Onsager's bound for 120 ions in an anisotropic harmonic trap

120 classical point ions move in three dimensions, each of charge q = 1. A pair at distance r has the energy qq′/r, and the trap gives each particle (x² + 4y² + 4z²)/2. Enclose the lowest energy E₀.

Bounds are rounded outwards (lower ones down, upper ones up), and the balanced spring constants down. Gaps come from the printed bounds.

Onsager's idea is to smear each charge over a ball of radius a. By Newton's theorem that can only lower the repulsions, and it adds the self-energy 3q²/(5a). The result is a charged fluid, whose energy is convex in its density, so it can't lie below the fluid's equilibrium.

The fluid. A uniform ellipsoid with charge Q = 120 cancels the trap if its semi-axes have the product 3Q/9 = 40 and its depolarizing factors are 1/9, 4/9 and 4/9. The semi-axes X, Y, Z = 7.0295, 2.38544, 2.38544 balance spring constants of 0.99999, 3.99998, 3.99998, just below the true ones, which keeps the bound valid. Its energy is 0.9Q² R_F(X², Y², Z²) = 12960 × 0.26371158 ≈ 3417.7021, with Carlson's elliptic integral.

Smearing also raises a particle's trap energy by (9/10)qa². The two costs are least at a³ = (1/3)q, when the ball has the fluid's density, and then total 0.9q²/a. So a = 0.6934, and with the unrounded a each particle costs 1.298025. Subtracting 155.7630 gives E₀ ≥ 3261.93.

The best of 300 numerical descents gives 3261.93 ≤ E₀ ≤ 3264.29. Smearing adds 11.54 to each of its second moments Σqx², which the table compares with the fluid's.
axis | fluid's edge | farthest particle | fluid's moment | crystal's | smeared crystal's
x | 7.03 | 6.50 | 1186 | 1175 | 1187
y | 2.39 | 1.87 | 136.6 | 125.2 | 136.7
z | 2.39 | 1.93 | 136.6 | 125.2 | 136.7

Overlapping balls account for 16.0% of the gap (uncertified, from unrounded values): 455 pairs within 1.39, the closest at 1.07. The rest is the smeared crystal's energy above the fluid's. Relative to the correlation energy, 153.4, by which the crystal undercuts the 3417.7021 of the fluid, the gap is 1.5%. Other shapes, each at its best size, do no better:
smearing | lower bound | gap
hollow spheres | 3254.1 | 6.6%
Gaussian clouds | 3256.65 | 5.0%

By the virial theorem the trap holds a third of E₀, so in any ground state its energy is between 1087.31 and 1088.10.